Consistent marginals for the spin-3/2 Ising–Heisenberg sawtooth chain with single-ion anisotropy

Each cell n ∈ ℤ has spins aₙ and bₙ of length 3/2 (ħ = 1), and

H = Σₙ [aₙ·bₙ + bₙ·aₙ₊₁ + 0.5 aᶻₙaᶻₙ₊₁ + 0.25 [(aᶻₙ)² + (bᶻₙ)²]].

Bound the ground-state energy per cell, e, by requiring a cluster's density matrix to look translation invariant.

Gaps and percentages come from the printed, rounded numbers, unless stated otherwise.

On the consecutive sites a₁, b₁, a₂, b₂, a₃ (written a₁…a₃), sharing each term equally among its copies gives

K = (1/2) (a₁·b₁ + a₂·b₂ + b₁·a₂ + b₂·a₃) + (1/4) (aᶻ₁aᶻ₂ + aᶻ₂aᶻ₃) + (1/12) [(aᶻ₁)² + (aᶻ₂)² + (aᶻ₃)²] + (1/8) [(bᶻ₁)² + (bᶻ₂)²],

whose translates add up to H. The lowest sectors of K begin at −5.369 for total Sᶻ = ±½ (155 states), −5.024 for ±3/2 (135) and −4.245 for ±5/2 (101). So e ≥ −5.369 (bounds are verified and rounded outwards). Averaged over translations, the true state has the same reduced density matrix (marginal) on a₁b₁a₂ and a₂b₂a₃, and minimizing ⟨K⟩ under that condition raises the bound to −5.249. To see what matters, each row below requires one more operator to have the same mean on all its copies in the cluster. Each was picked for its gain and simplicity, from up to 13 tried at that step. Any last rows that gained almost nothing are left out.

operator | copies' means in the previous optimal density matrix | e ≥ | part of the full gain so far | lost if only this row is dropped (from unrounded values)
aₙ·bₙ | −3.09, −2.67 | −5.319 | 42% | 15%
(aᶻₙ)² | 0.62, 0.89, 0.69 | −5.293 | 63% | 3%
bₙ·aₙ₊₁ | −2.70, −3.00 | −5.255 | 95% | 15%
(aᶻₙ)³bᶻₙ | −0.756, −0.791 | −5.254 | 96% | 1%
bᶻₙ(aᶻₙ₊₁)³ | −0.793, −0.748 | −5.253 | 97% | 1%

The multipliers of these conditions add terms that cancel between translates. Rounded, they give the certificate

K′ = 0.2 a₁·b₁ + 0.8 a₂·b₂ + 0.8 b₁·a₂ + 0.2 b₂·a₃ + 0.25 aᶻ₁aᶻ₂ + 0.25 aᶻ₂aᶻ₃ + 0.25 (aᶻ₂)² + 0.125 (bᶻ₁)² + 0.125 (bᶻ₂)² + 0.1 (aᶻ₁)³bᶻ₁ − 0.1 (aᶻ₂)³bᶻ₂ − 0.1 bᶻ₁(aᶻ₂)³ + 0.1 bᶻ₂(aᶻ₃)³.

The lowest sectors of K′ begin at −5.260 for total Sᶻ = ±½, −5.207 for ±3/2 and −4.868 for ±5/2. So e ≥ −5.260. The last row's −5.253 uses the multipliers before rounding, and the full −5.249 uses all the conditions, in separate certificates.

Matrix-product states of bond dimension χ give e ≤ −4.971 (χ = 2), −5.090 (χ = 4), −5.104 (χ = 8) and −5.106 (χ = 16 to 32). The best product state found has −4.140, so the correlation energy is about 0.966. The table's three lower bounds impose no condition, equal means for the terms of H, and equal marginals. The gap from the third to −5.106 is given relative to the correlation energy.

best cluster tried of each length | states | no condition | terms of H | marginals | gap | time
a₁b₁a₂ | 64 | −5.598 | −5.598 | −5.598 | 51% | 0.4 s
a₁…b₂ | 256 | −5.441 | −5.353 | −5.353 | 26% | 0.2 s
a₁…a₃ | 1024 | −5.369 | −5.255 | −5.249 | 15% | 2 s

Hence −5.249 ≤ e ≤ −5.106. The lower bound comes from the marginals on a₁…a₃, by a separate certificate that is not printed. On a₁…a₃, operators outside H close 4% of the gap left at −5.255.

uncertified mean | optimum on 5 spins | trial state
aₙ·bₙ | −2.829 | −2.760
bₙ·aₙ₊₁ | −2.829 | −2.760
aᶻₙaᶻₙ₊₁ | 0.013 | 0.012
(aᶻₙ)² | 0.809 | 0.826
(bᶻₙ)² | 0.799 | 0.807
(aᶻₙ)³bᶻₙ | −0.753 | −0.735
bᶻₙ(aᶻₙ₊₁)³ | −0.753 | −0.735

The optimum has entropy 1.00 bits on a₁…a₃ but 2.20 on a₁b₁a₂, a drop that no translation-invariant state can have.

With coefficient g on O = (aᶻₙ)² + (bᶻₙ)², equal marginals within a₁…a₃ and freshly optimized trial states with χ ≤ 16 give:

g | e ≥ | e ≤ | product state | gap | ⟨O⟩ at the optimum | in the trial state
0.125 | −5.456 | −5.316 | −4.316 | 14% | 1.704 | 1.738
0.25 | −5.249 | −5.106 | −4.140 | 15% | 1.608 | 1.633
0.375 | −5.054 | −4.907 | −3.971 | 16% | 1.521 | 1.539
0.5 | −4.868 | −4.720 | −3.808 | 16% | 1.443 | 1.456
0.75 | −4.525 | −4.375 | −3.500 | 17% | 1.306 | 1.314